The Hartree–Fock weight in cyclopropenone, from energy moments

Cyclopropenone, C₃H₂O, is the planar ring C(O)–CH–CH, numbered 1 to 3 in that order, with O4 on C1. The ring atoms lie on a circle in the yz plane, with z pointing from its centre to C1 and numbers increasing from +z towards +y, and outside bonds are radial. Its bonds, and their symmetric copies, are C1–C2 = 1.44, C2–C3 = 1.35, C1–O4 = 1.20 and C–H = 1.09 Å. Ĥ is the Coulomb Hamiltonian of 4 π electrons (24 more are frozen) in 4 orbitals: π₁² π₂² of Hartree–Fock (RHF) in cc-pVDZ, and the 2 virtual π combinations closest to the STO-3G space. Its rounded integrals define a finite-basis problem, not the continuum one. Energies are in mEh, with totals counted from E(RHF) = −189.548 Eh. The Fock levels are π₁ −575 (38% on C1), π₂ −414 (42% on O4), π₃ 231 (50% each on C2 and C3) and π₄ 307 (62% on C1). Percentages are uncertified weights of orbitals on atoms and, below, of vectors in excitations i → a of the RHF determinant (only the largest are listed).

ψ is the lowest of 12 ¹A₁ states (in C₂v), with energy E₀. Bound w = |⟨Φ|ψ⟩|², for the RHF determinant Φ, from its Lanczos coefficients a_k (diagonal) and b_k, which encode its energy moments, and a sharp floor under the second level. Bounds are rounded outwards. Widths are taken from the printed bounds; other table entries, intermediate steps and diagnostics use unrounded values.

As exceptions, (V/D)², the share of the variance and the share of the slack come from the printed numbers.

The second ¹A₁ level (86% π₂ → π₄), rounded down, is β = 410. A verified Cholesky factorization of Ĥ − β plus a rank-one term proves that only ψ lies below it (this step needs the whole matrix, and is not timed below). So w is Φ's whole weight below 410. These are the heaviest excitations in ψ, each with the norm V and mean energy D of its part of ĤΦ, and the first-order weight (V/D)² (all uncertified):
excitation | coupling V | energy D | (V/D)² | weight in ψ
π₂² → π₃² | 82 | 923 | 0.0079 | 0.013
π₁ π₂ → π₃² | 83 | 1260 | 0.0043 | 0.011
π₁² → π₄² | 101 | 1103 | 0.0084 | 0.0073
π₂² → π₄² | 80 | 974 | 0.0067 | 0.0049
π₁ π₂ → π₄² | 51 | 1158 | 0.0019 | 0.0040

Their V² make up 95% of the variance, b₁² = 186.26². With a₁ = 0, Cantelli's inequality gives w ≥ 410²/(410² + 186.26²) ≈ 0.828. Next, a₂ = 980.82, so the Ritz values are 490.41 ∓ √(490.41² + 186.26²) = −34.18 and 1015.00. As E₀ is below the first, averaging (Ĥ − 1015.00)² in Φ gives w ≤ (186.26² + 1015.00²)/1049.18² ≈ 0.968 (Gauss). For the other side, the pivots of the Lanczos matrix minus β start from d₁ = −410, with d₂ = 980.82 − 410 + 186.26²/410 = 655.4. Closing the chain with a* = β + b₂²/d₂ = 410 + 311.03²/655.4 = 557.6 makes β an eigenvalue, with the levels −40.4, 410 and 1168.8 (Gauss–Radau) and the lowest eigenvector (1, −0.2167, 0.1127). No spectrum with these moments has less weight below β (Chebyshev–Markov–Stieltjes), so w ≥ 1/(1 + 0.2167² + 0.1127²) ≈ 0.943.

Repeating this for 6 steps (0.2 ms to find a_k and b_k), the lowest levels also enclose E₀ (Lehmann, Ritz). The last column uses the uncertified w = 0.95546:
k | a_k | b_k | d_k | a* | E₀ ≥ | E₀ ≤ | w ≥ | w ≤ | width/(1 − w)
1 | 0 | 186 | −410 | 325 | −84.7 | 0 | 0.828 | 1 | 3.9
2 | 981 | 311 | 655 | 558 | −40.4 | −34.1 | 0.943 | 0.968 | 0.56
3 | 1153 | 512 | 595 | 851 | −38.1 | −37.0 | 0.9537 | 0.9595 | 0.13
4 | 1331 | 486 | 479 | 902 | −37.82 | −37.64 | 0.9553 | 0.9566 | 0.029
5 | 1116 | 450 | 214 | 1354 | −37.804 | −37.779 | 0.95544 | 0.95567 | 0.0052
6 | 1530 | 421 | 176 | 1414 | −37.8023 | −37.8001 | 0.955454 | 0.955477 | 0.00052

At k = 3, 30% of the slack is in the lower bound, whose spectrum puts 0.018 at 410. The true second level has 0.011, and the heaviest excited levels have 0.011 at 411 (86% π₂ → π₄), 0.018 at 759 (63% π₂² → π₃²) and 0.0092 at 1123 (42% π₁ π₂ → π₄²), uncertified. Lowering β to 186 or 52 would leave w ≥ 0.941 or 0.878. Knowing E₀ = −37.80 would give Eckart's w ≥ 410/447.80 ≈ 0.915, and Gordon's w ≤ 1/(1 + (37.80/186.26)²) ≈ 0.961, and then [0.9532, 0.9565] at k = 2, [0.95521, 0.95566] at k = 3 and [0.955444, 0.955476] at k = 4.